Is there a gap in a qutrit chain with the moves 01 ↔ 10 and 02 ↔ 20?

Each site of an infinite chain has the states |0⟩, |1⟩, |2⟩, and H = Σhᵢ, where hᵢ acts on 2 consecutive sites as P₁ + P₂, with orthogonal projectors on
P₁: |01⟩ − |10⟩
P₂: 2|02⟩ − 3|20⟩
Bound Δ, the infimum of the positive spectrum over all finite defects and domain walls between zero-energy states.

All bounds are rounded outwards (lower ones down, upper ones up).

The moves conserve the counts N(1) and N(2). Up to period 3, the repeating patterns on which no term acts are 0, 1, 2, 12, 112 and 122.

On 3 sites, h₁+h₂ splits the strings on which it acts into connected classes:
001 010 100 (and 1 more with this spectrum): [[1,−1,0], [−1,2,−1], [0,−1,1]]/2, eigenvalues 0, 1/2, 3/2
002 020 200 (and 1 more with this spectrum): [[4,−6,0], [−6,13,−6], [0,−6,9]]/13, eigenvalues 0, 7/13, 19/13
012 102 120: [[13,−13,0], [−13,21,−12], [0,−12,18]]/26, characteristic polynomial x(13x² − 26x + 11), eigenvalues 0, (13 − √26)/13, (13 + √26)/13
021 201 210: [[8,−12,0], [−12,31,−13], [0,−13,13]]/26, characteristic polynomial x(26x² − 52x + 17), eigenvalues 0, (26 − 3√26)/26, (26 + 3√26)/26

On 4 sites, h₁+h₂+h₃ has these lowest classes:
0021 0201 0210 2001 2010 2100: [[8,−12,0,0,0,0], [−12,39,−13,−12,0,0], [0,−13,21,0,−12,0], [0,−12,0,31,−13,0], [0,0,−12,−13,44,−13], [0,0,0,0,−13,13]]/26, eigenvalues 0, 0.242, 0.561, 1.04, 1.76, …
0211 2011 2101 2110: [[8,−12,0,0], [−12,31,−13,0], [0,−13,26,−13], [0,0,−13,13]]/26, characteristic polynomial x(x − 1)(52x² − 104x + 21), eigenvalues 0, (26 − √403)/26, 1, (26 + √403)/26
0221 2021 2201 2210: [[8,−12,0,0], [−12,26,−12,0], [0,−12,31,−13], [0,0,−13,13]]/26, characteristic polynomial x(x − 1)(338x² − 676x + 149), eigenvalues 0, (26 − 3√42)/26, 1, (26 + 3√42)/26

Lower bounds. Let εₘ be the least nonzero level of m consecutive terms with open ends. Terms more than 1 apart commute, so their products are ≥ 0, and ‖h‖ ≤ 1. Squaring the block and adding its translates, as Knabe did, then gives Δ ≥ (mεₘ − 1)/(m − 1), which no length below makes positive. A semidefinite program also looks for a γ for which H² − γH splits into positive m-term pieces and positive distant products, so Δ ≥ γ.
m | largest matrix | εₘ ≥ | in the class of | unknowns in the program | γ | seconds
2 | 3 | 0.4116 | 021 | 2 | none | 0.02
3 | 6 | 0.2278 | 0211 | 18 | none | 0.04
4 | 10 | 0.1415 | 02211 | 120 | none | 0.09
5 | 20 | 0.0915 | 022111 | – | not run | 0.08
6 | 35 | 0.0648 | 0221111 | – | not run | 0.2
7 | 70 | 0.0487 | 02211111 | – | not run | 0.5

Upper bounds. H maps a finite defect in such patterns only to other shapes and positions of it, and any positive level among these is at least Δ (z is the Bloch phase per step, tried at ±1). A search of hundreds of defects for low levels gave these examples:
- …000 2 000… only hops, in steps of 1. On it 13H = 13 − 6z − 6z⁻¹. At z = 1 this is 1/13.
- …1212 0 1212… and …2121 0 2121… form a closed class, which travels in steps of 2. On it 26H = [[31,−12−13z⁻¹], [−12−13z,21]]. At z = 1 the lowest level is (26 − 5√26)/26 ≤ 0.01942.
- …000 1 000… only hops, in steps of 1. On it 2H = 2 − z − z⁻¹. Its rank is 0 at z = 1 but 1 at z = −1. So a band rises continuously from zero, as about 0.50 times the squared change in wave number.

Hence Δ = 0, and no block of any length could give a positive bound.